Lower bounds from smaller clusters, for charges (+2, −1, −1, +1) of masses (10, 10, 1.5, 1) in a plane

Four point charges move in a continuous plane, with H = Σ pᵢ²/2mᵢ + Σᵢ<ⱼ qᵢqⱼ/rᵢⱼ and ħ = 1. Particles 1 to 4 have charges +2, −1, −1, +1 and masses 10, 10, 1.5, 1. E is the bottom of the spectrum, at zero total momentum. Labels such as 12 name groups of particles. Bound E by splitting H.

Bounds are rounded outwards (lower ones down, upper ones up). Gaps, and percentages of them, come from the printed numbers.

If H is split into pieces, E is at least the sum of their ground energies. An attraction −g/r with kinetic energy νk²/2, where the momentum k is conjugate to the separation, has the ground energy −2g²/ν. An isolated pair has ν = 1/mᵢ + 1/mⱼ:
attracting pairs | g | ν | energy alone
12 | 2 | 0.2 | −40
13 | 2 | 23/30 | −10.43
24 | 1 | 1.1 | −20/11
34 | 1 | 5/3 | −1.2

Drop the repulsions (14, 23) and divide each particle's kinetic energy equally among its attractions. Rounded down, the pairs get ν₁₂ = 0.1; ν₁₃ = 0.3833; ν₂₄ = 0.55; ν₃₄ = 5/6, so E ≥ −2[4/0.1 + 4/0.3833 + 1/0.55 + 1/(5/6)] ≥ −106.91. Better, particle 1 gives all to 12; 2 gives all to 12; 3 gives all to 13; 4 gives 0.5 to 24 and 0.5 to 34. Then ν₁₂ = 0.2; ν₁₃ = 2/3; ν₂₄ = ν₃₄ = 0.5, and E ≥ −2[4/0.2 + 4/(2/3) + 2 × 1/0.5] = −60.00.

At zero total momentum p₁ can be eliminated, and any combination Σcₙpₙ with cⱼ − cᵢ = 1 (and c₁ = 0) is conjugate to the separation of i and j. A semidefinite program picks
k₁₂ = p₂ + 0.394p₃ + 0.512p₄, ν₁₂ = 0.1991
k₁₃ = 0.032p₂ + p₃ + 0.201p₄, ν₁₃ = 0.702
k₂₄ = −0.013p₂ + 0.054p₃ + 0.987p₄, ν₂₄ = 0.619
k₃₄ = 0.003p₂ − 0.216p₃ + 0.784p₄, ν₃₄ = 0.676
To three decimals, Σνk² is 0.2p₂² + 0.766p₃² + 1.099p₄² + 0.2p₂·p₃ + 0.2p₂·p₄ + 0.2p₃·p₄, and twice the kinetic energy is 0.2p₂² + 0.767p₃² + 1.1p₄² + 0.2p₂·p₃ + 0.2p₂·p₄ + 0.2p₃·p₄. Unrounded, the latter minus the former is positive semidefinite. So E ≥ −2[4/0.1991 + 4/0.702 + 1/0.619 + 1/0.676] ≥ −57.77.

A triple can also keep part of a repulsion. Each takes a positive part of the kinetic form, which fixes its three ν (rounded here, with their shares of the isolated values; the rest of each is spent in triples that lack that pair). Its energy is at least inf (hφ)/φ for its Hamiltonian h and any φ > 0 (Barta). Here log φ is a polynomial of 255 terms in compactified distances, and Bernstein expansions verify the infimum. With optimized shares:
123: potential −1.74/r₁₂ − 1.48/r₁₃ + 1/r₂₃, with ν₁₂ = 0.1739 (87%), ν₁₃ = 0.4396 (57%), ν₂₃ = 0.4311 (56%). Its pair 12 alone would have −34.82, and the triple is above −36.444.
124: potential −0.26/r₁₂ − 1/r₂₄ + 0.96/r₁₄, with ν₁₂ = 0.02607 (13%), ν₂₄ = 0.38565 (35%), ν₁₄ = 0.38442 (35%). Its pair 12 alone would have −5.186, and the triple is above −5.296.
134: potential −0.52/r₁₃ − 1/r₃₄ + 1.04/r₁₄, with ν₁₃ = 0.3252 (42%), ν₃₄ = 1.2015 (72%), ν₁₄ = 0.5697 (52%). Its pair 34 alone would have −1.665, and the triple is above −1.688.
No attraction goes to 234. So E ≥ −36.444 − 5.296 − 1.688 ≥ −43.43.

From above, 200 correlated Gaussians give E ≤ −43.05, in ball arithmetic. Relative to that energy:
pieces | E ≥ | gap | seconds
pairs, equal shares | −106.91 | 148% | –
pairs, tuned shares | −60.00 | 39% | –
pairs, mixed momenta | −57.77 | 34% | 0.03
triples | −43.43 | 0.88% | 160
Thus −43.43 ≤ E ≤ −43.05, from the row for triples. Triples close 97% of the gap that pairs leave.

The rest is uncertified. The triples' own trial energies add up to −43.10, so up to about 87% of their gap comes from bounding them, and the rest from the splitting. With the repulsions dropped, the best triples would give about −57.2. In the Gaussian state the repulsion is 0.152 (14) and 5.63 (23), or 39% of the pairs' gap of 14.72. Each triple's mean in that state exceeds its bound. The last column is the loss, relative to |E|, of the best splitting without that triple and its copies.
triple | mean | excess, over all copies | loss without it
123 | −36.250 | 0.194 | 18%
124 | −5.181 | 0.115 | 4.8%
134 | −1.623 | 0.065 | 3.8%

The relaxations' optimal ⟨1/r⟩, beside the Gaussian state's:
pairs | coupling | pairs' optimum | triples' optimum | Gaussians
12 | −2 | 40.2 | 40 | 39.7
13 | −2 | 11.4 | 6.0 | 6.12
14 | +2 | dropped | 0.49 | 0.0759
23 | +1 | dropped | 5.4 | 5.63
24 | −1 | 6.46 | 0.54 | 0.0760
34 | −1 | 5.92 | 0.71 | 0.0787